Quenched free energy of a disordered gas of trimers on a chain

Rods cover three consecutive sites of an infinite chain without overlapping. A step adds a site, with weight u if a rod starts there or v if it is empty. Steps are independently of type A with (u, v) = (6, 6) or B with (u, v) = (3, 1), equally likely. Bound γ = lim ⟨ln Z⟩/N = −βf per step.

Bounds are rounded outwards (lower ones down, upper ones up), and the gaps between them come from the printed numbers.

The state is how many further sites are already covered, 0, 1 or 2. From the old state (row) to the new (column), the transfer matrices are A = [6 0 6; 1 0 0; 0 1 0] and B = [1 0 3; 1 0 0; 0 1 0].

By Jensen, averaging Z itself bounds γ from above: (1/2)A + (1/2)B = [7 0 9; 2 0 0; 0 2 0]/2 has the characteristic polynomial 2λ³ − 7λ² − 9 and top eigenvalue 3.8100, so γ ≤ 1.3377. Multiplying each type's matrix by some c > 0 only adds ⟨ln c⟩ to γ, but can improve this annealed bound (Morita). Annealing shifts the types' frequencies to 0.794 and 0.206, and c = (1, 3) counters that. It gives [9 0 15; 4 0 0; 0 4 0]/2, with eigenvalue 5.4939, and subtracting (1/2) ln 3 leaves γ ≤ 1.1544. Such weights on runs of 2, 3 and 4 steps give 1.15073, 1.15070 and 1.150461. From below, ln Z is convex in the entries' logarithms, so each entry may be replaced by its geometric mean: [2.44949 0 4.24264; 1 0 0; 0 1 0] has eigenvalue 2.9402, and γ ≥ 1.0784.

End the product of matrices with the column e = (4, 2, 1), which doesn't change γ. A step M after the k steps W multiplies Z by a weighted mean of the ratios of WMe's components to We's, whatever came earlier. So the mean logarithms of the least and greatest ratio bound γ.
k = 0: Ae = (30, 4, 2): 2 to 15/2; Be = (7, 4, 2): 7/4 to 2. So (1/2) ln 2 + (1/2) ln(7/4) ≤ γ ≤ (1/2) ln(15/2) + (1/2) ln 2, or 0.626 ≤ γ ≤ 1.355.
k = 1: AAe = (192, 30, 4): 2 to 15/2; ABe = (54, 7, 4): 7/4 to 2; BAe = (36, 30, 4): 2 to 15/2; BBe = (13, 7, 4): 7/4 to 2. So (1/2) ln 2 + (1/2) ln(7/4) ≤ γ ≤ (1/2) ln(15/2) + (1/2) ln 2, or 0.626 ≤ γ ≤ 1.355.
k = 2: AAAe = (1176, 192, 30): 49/8 to 15/2; AABe = (348, 54, 7): 7/4 to 29/16; ABAe = (240, 36, 30): 40/9 to 15/2; ABBe = (102, 13, 7): 7/4 to 17/9; BAAe = (204, 192, 30): 17/3 to 15/2; BABe = (66, 54, 7): 7/4 to 11/6; BBAe = (48, 36, 30): 48/13 to 15/2; BBBe = (25, 13, 7): 7/4 to 25/13. So 1.072 ≤ γ ≤ 1.319.
k = 3: AAAAe = (7236, 1176, 192): 49/8 to 32/5; AAABe = (2130, 348, 54): 9/5 to 29/16; AABAe = (1620, 240, 36): 40/9 to 36/7; AABBe = (654, 102, 13): 13/7 to 17/9; ABAAe = (1404, 204, 192): 17/3 to 32/5; ABABe = (438, 66, 54): 9/5 to 11/6; ABBAe = (468, 48, 36): 48/13 to 36/7; ABBBe = (192, 25, 13): 13/7 to 25/13; BAAAe = (1266, 1176, 192): 49/8 to 32/5; BAABe = (369, 348, 54): 9/5 to 29/16; BABAe = (330, 240, 36): 40/9 to 36/7; BABBe = (123, 102, 13): 13/7 to 17/9; BBAAe = (294, 204, 192): 17/3 to 32/5; BBABe = (87, 66, 54): 9/5 to 11/6; BBBAe = (138, 48, 36): 48/13 to 138/25; BBBBe = (46, 25, 13): 46/25 to 25/13. So 1.094 ≤ γ ≤ 1.190.

Gaps are relative to the plain annealed bound's excess over the last row's midpoint, 0.187.
k | sequences | γ ≥ | γ ≤ | gap | time
3 | 16 | 1.094 | 1.190 | 51% | <0.01 s
4 | 32 | 1.097 | 1.166 | 37% | <0.01 s
5 | 64 | 1.144 | 1.161 | 9.1% | <0.01 s
6 | 128 | 1.145 | 1.160 | 8.0% | <0.01 s
7 | 256 | 1.1468 | 1.1518 | 2.7% | <0.01 s
8 | 512 | 1.1492 | 1.1515 | 1.2% | <0.01 s
10 | 2,048 | 1.15021 | 1.15058 | 0.20% | 0.02 s
12 | 8,192 | 1.150399 | 1.150491 | 0.049% | 0.05 s
14 | 32,768 | 1.150411 | 1.150435 | 0.013% | 0.2 s
16 | 131,072 | 1.1504263 | 1.1504315 | 0.0028% | 0.9 s
18 | 524,288 | 1.15042731 | 1.15042829 | 0.00052% | 3 s

The periodic chain AB = [6 6 18; 1 0 3; 1 0 0] grows at 1.0940 per step, below γ. Long pure stretches, with eigenvalues 6.1582 and 1.8637, give 1.2202, above γ.